Thermal correlation of the spin-½ XXZ model on the hexagonal diamond lattice at T = 8

The infinite hexagonal diamond lattice has sites A, B, C and D in each cell (x,y,z). The bonds are A–B, A–B(−1,0,0), A–B(0,−1,0), A–D(0,0,−1), B–C, C–D, C–D(1,0,0), C–D(0,1,0) and their translates, where a bare letter means cell 0. Each site has Pauli matrices X, Y, Z, and H is the sum of −XᵢXⱼ − YᵢYⱼ − (1/2) ZᵢZⱼ over bonds. Bound ⟨X₁X₂⟩, where spin 1 is on A and spin 2 is on B, in any equilibrium state at temperature T = 8 that has all of H's symmetries.

Bounds are rounded outwards (lower ones down, upper ones up), unless marked "about". Gaps come from the printed numbers.

In equilibrium no local operator a can lower the free energy, which gives the energy–entropy balance ⟨a†[H,a]⟩/T ≥ ⟨a†a⟩ ln(⟨a†a⟩/⟨aa†⟩). The right side is convex, and so at least its tangent (1 + t)⟨a†a⟩ − c⟨aa†⟩ whenever c ≥ eᵗ.

Number the nearby sites 3 = B(−1,0,0), 4 = B(0,−1,0), 5 = D(0,0,−1), 6 = A(1,0,0), 7 = A(0,1,0), 8 = C. Then [H, X₁] = 2iZ₁Y₂ − iY₁Z₂ + 2iZ₁Y₃ − iY₁Z₃ + 2iZ₁Y₄ − iY₁Z₄ + 2iZ₁Y₅ − iY₁Z₅ and [H, Z₁] = 2iY₁X₂ − 2iX₁Y₂ + 2iY₁X₃ − 2iX₁Y₃ + 2iY₁X₄ − 2iX₁Y₄ + 2iY₁X₅ − 2iX₁Y₅, and so on. Symmetry, with complex conjugation, reduces the averages needed below to m₁ = ⟨X₁X₂⟩, m₂ = ⟨Z₁Z₂⟩, m₃ = ⟨X₁X₅⟩, m₄ = ⟨Z₁Z₅⟩, m₅ = ⟨Z₂Z₃⟩, m₆ = ⟨Z₂Z₅⟩, m₇ = ⟨X₂X₃⟩ and m₈ = ⟨X₂X₅⟩. Each inequality is scaled to whole numbers.

For a lower bound:
a = X₁X₂ − Y₁Y₂ has ⟨a†a⟩ = 2 + 2m₂, ⟨aa†⟩ = 2 + 2m₂ and ⟨a†[H,a]⟩ = 16m₁ + 8m₂ + 8m₃ + 4m₄ + 8m₅ + 4m₆, and with t = 0, c = 1 gives 4m₁ + 2m₂ + 2m₃ + m₄ + 2m₅ + m₆ ≥ 0.
a = X₁X₂ + Y₁Y₂ − Z₁Z₂ has ⟨a†a⟩ = 3 + 4m₁ − 2m₂, ⟨aa†⟩ = 3 + 4m₁ − 2m₂ and ⟨a†[H,a]⟩ = 32m₁ + 8m₂ + 16m₃ + 4m₄ − 8m₅ − 4m₆ + 32m₇ + 16m₈, and with t = 0, c = 1 gives 8m₁ + 2m₂ + 4m₃ + m₄ − 2m₅ − m₆ + 8m₇ + 4m₈ ≥ 0.
a = X₂ + X₁ − iY₁Z₂ − iZ₁Y₂ has ⟨a†a⟩ = 4 + 4m₂, ⟨aa†⟩ = 4 + 8m₁ − 4m₂ and ⟨a†[H,a]⟩ = −4 + 32m₁ + 4m₂ + 16m₃ + 4m₄ + 8m₅ + 4m₆, and with t = 1/8, c = 17/15 gives −14 + 392m₁ − 256m₂ + 60m₃ + 15m₄ + 30m₅ + 15m₆ ≥ 0.
a = Z₂ − iX₁Y₂ + iY₁X₂ − Z₁ has ⟨a†a⟩ = 4 − 8m₁ − 4m₂, ⟨aa†⟩ = 4 + 8m₁ − 4m₂ and ⟨a†[H,a]⟩ = −16 + 64m₁ + 24m₂ + 16m₃ + 4m₄ − 8m₅ − 4m₆ − 32m₇ − 16m₈, and with t = 1/4, c = 9/7 gives −26 + 396m₁ + 40m₂ + 28m₃ + 7m₄ − 14m₅ − 7m₆ − 56m₇ − 28m₈ ≥ 0.
The positive operator (1 − X₁X₅)(1 − Y₁Y₅) gives 1 − 2m₃ − m₄ ≥ 0.
Added with weights 64, 46, 2, 7, 185, these make −25 + 4180m₁ − 12m₂ + 258m₃ + 4m₄ − 2m₅ − m₆ − 24m₇ − 12m₈ ≥ 0. As no m exceeds 1 in size, m₁ ≥ −72/1045, about −0.069.

For an upper bound:
a = X₁X₂ + Y₁Y₂ + Z₁Z₂ has ⟨a†a⟩ = 3 − 4m₁ − 2m₂, ⟨aa†⟩ = 3 − 4m₁ − 2m₂ and ⟨a†[H,a]⟩ = 32m₁ + 8m₂ + 16m₃ + 4m₄ − 8m₅ − 4m₆ − 32m₇ − 16m₈, and with t = 0, c = 1 gives 8m₁ + 2m₂ + 4m₃ + m₄ − 2m₅ − m₆ − 8m₇ − 4m₈ ≥ 0.
a = X₂ + X₁ + iY₁Z₂ + iZ₁Y₂ has ⟨a†a⟩ = 4 + 8m₁ − 4m₂, ⟨aa†⟩ = 4 + 4m₂ and ⟨a†[H,a]⟩ = 4 + 40m₁ + 4m₂ + 16m₃ + 4m₄ − 8m₅ − 4m₆ + 32m₇ + 16m₈, and with t = 1, c = 11/4 gives 7 − 22m₁ + 39m₂ + 4m₃ + m₄ − 2m₅ − m₆ + 8m₇ + 4m₈ ≥ 0.
a = Z₂ + iX₁Y₂ − iY₁X₂ − Z₁ has ⟨a†a⟩ = 4 + 8m₁ − 4m₂, ⟨aa†⟩ = 4 − 8m₁ − 4m₂ and ⟨a†[H,a]⟩ = 16 + 64m₁ − 8m₂ + 16m₃ + 4m₄ − 8m₅ − 4m₆ + 32m₇ + 16m₈, and with t = 3/2, c = 9/2 gives 20 − 96m₁ − 18m₂ + 4m₃ + m₄ − 2m₅ − m₆ + 8m₇ + 4m₈ ≥ 0.
The positive operator (1 + Z₂Z₅)(1 + Z₁Z₅) gives 1 + m₂ + m₄ + m₆ ≥ 0.
The positive operator (1 − X₁X₅)(1 − Y₁Y₅) gives 1 − 2m₃ − m₄ ≥ 0.
Added with weights 4, 1, 3, 7, 14, these make 88 − 278m₁ + 4m₃ + m₄ − 16m₅ − m₆ ≥ 0. As no m exceeds 1 in size, m₁ ≤ 55/139, about 0.396.

Imposing this for every a on k connected sites, at 12 equally spaced t up to ±0.6875, with stationarity and positive density matrices on k + 1 sites, is a semidefinite program. Gaps are relative to a 14-site cluster's uncertified 0.11.
k | shapes of k sites | unknown averages | m₁ ≥ | m₁ ≤ | gap | time
1 | 1 | 4 | −0.335 | 1.000 | 1214% | 0.1 s
2 | 2 | 8 | 0.037 | 0.360 | 294% | 0.2 s
3 | 2 | 89 | 0.062 | 0.228 | 151% | 2 s

At k = 3, the range is [−0.642, 0.662] without the balance inequalities, [0.055, 0.569] with only the negative t, [0.056, 0.229] with only the positive t, and [0.060, 0.247] with four t up to ±0.5625. Leaving out stationarity changes neither end by as much as 0.001. At other temperatures, with the t spaced to suit, it is [0.027, 0.036] at T = 32, [0.045, 0.081] at T = 16, [0.060, 0.584] at T = 4 and [0.029, 0.655] at T = 2.